CH₃ torsion in 2-(methylthio)pyridine: the A–E splitting

The CH₃ group of 2-(methylthio)pyridine (SMILES CSc1ccccn1), with the dihedral N–C–S–C near 0°, turns about its C–S bond. In cm⁻¹, on 2π-periodic functions,

H = −5.24 d²/dφ² + V, V = 483(1 − cos 3φ)/2 + 39(1 − cos 6φ)/2.

V was fitted to MP2/def2-TZVP energies along a relaxed scan, and F = 5.24 comes from the reduced moment of inertia; the rounded numbers define H.

H mixes the waves exp(imφ) only within a class of m modulo 3. Let E_A and E_E be the lowest levels for m ≡ 0 and m ≡ 1, and bound δ = E_E − E_A. All claims are about this model, not about experiment.

Bounds, including derived ones, are rounded outwards (lower ones down, upper ones up). Widths, ratios and the difference of two Ritz values come from the printed numbers.

With c = cos 3φ, V = 280.5 − 241.5c − 39c² ≥ 0. The positive function exp(bc) has local energy Hψ/ψ = V + 47.16(bc − b²(1 − c²)). At b = 1.68 that is 147.3956 − 162.2712c + 94.10438c², least at c = 0.862, so by Barta's inequality both levels are at least 77.44.

In plane waves the diagonal is 5.24m² + 261, and m is coupled to m ± 3 by −120.75 and to m ± 6 by −9.75. For E_E keep the 5 waves m = −5, −2, 1, 4, 7, whose diagonal entries are 392, 281.96, 266.24, 344.84, 517.76. The lowest eigenvector of this block is about (0.248, 0.578, 0.663, 0.387, 0.123), and gives E_E ≤ 85.04.

Since V ≥ 0 and E_E ≤ 85.1, on the omitted waves H − E_E is at least the diagonal matrix 5.24m² − 85.1, which is 250.26 at m = −8, 438.9 at m = 10, 548.94 at m = −11 and 800.46 at m = 13, and larger beyond. Eliminating them (a Schur complement) therefore takes at most Σₘ H_am H_mb/(5.24m² − 85.1) from the block, as a matrix in a and b. The corners lose 120.75²/250.26 + 9.75²/548.94 = 58.435 at m = −5 and 120.75²/438.9 + 9.75²/800.46 = 33.339 at m = 7; the off-diagonal entries beside them lose 4.70 and 2.68, and the diagonal loses 0.380 at m = −2 and 0.217 at m = 4. With 78.00 subtracted from its diagonal, the lowered block has the positive pivots 255.6, 142.0, 76.88, 48.27, 0.047. So E_E ≥ 78.00.

Keeping more waves of least |m| in each class gives:

waves | E_A | E_E | δ | width/final δ | time
1 | ≤ 261.0 | ≤ 266.3 | no bound | – | 1 ms
3 | [−17, 108] | [−497, 112] | [−605, 129] | 320000 | 8 ms
5 | [79.61, 84.18] | [78.00, 85.04] | [−7, 6] | 5600 | 20 ms
7 | [81.56, 81.74] | [81.52, 81.82] | [−0.22, 0.26] | 210 | 30 ms
9 | [81.6111, 81.6152] | [81.6125, 81.6205] | [−0.003, 0.010] | 5.6 | 50 ms
11 | [81.611870, 81.611928] | [81.61416, 81.61430] | [0.00223, 0.00243] | 0.087 | 60 ms
13 | [81.61187803, 81.61187858] | [81.6141841, 81.6141856] | [0.0023055, 0.0023076] | 0.00091 | 90 ms
15 | [81.611878089, 81.611878094] | [81.614184323, 81.614184334] | [0.002306229, 0.002306245] | 6.9×10⁻⁶ | 100 ms

With 1 wave the omitted floor, 47.16 at |m| = 3, is not above the rounded upper bound 261, so E_A has no Schur bound. Barta's bound misses E_A by 4.2, or 1800 times δ, and the Schur bound overtakes it with 5 waves. The two levels' brackets separate with 11 waves. The difference of two Ritz values is no bound: with 9 waves it is 0.0053. For 2-(methylthio)pyridine the splitting is 69.139 to 69.140 MHz, 0.000440 of the free rotor's value 5.24 cm⁻¹.

Changing one thing at a time:

change | waves | E_A | δ | lower end/0.002306229
CD₃ (F = 2.66) | 19 | [59.221, 59.222] | [8.849×10⁻⁶, 8.850×10⁻⁶] | 0.00384
CT₃ (F = 1.79) | 23 | [48.970, 48.971] | [1.300×10⁻⁷, 1.301×10⁻⁷] | 5.64×10⁻⁵
cos 6φ term dropped | 13 | [72.381, 72.382] | [0.00330885, 0.00330891] | 1.43
coefficient 483 lowered to 410 | 15 | [76.203, 76.204] | [0.005496, 0.005497] | 2.38
coefficient 483 raised to 560 | 15 | [86.937, 86.938] | [0.0009789, 0.0009791] | 0.424

Without the term in cos 6φ H is Mathieu's operator with q = 483/47.16 ≈ 10.2417. The deep-well formula 282.96·√(2/π)·q^(3/4)·exp(−4√q) gives 0.003565, which is 1.08 times the certified 0.00330885.

Gaps and ratios use the printed bounds unless stated. Intermediate decimals and uncertified values are each rounded from full precision. The final splitting is the row with 15 waves.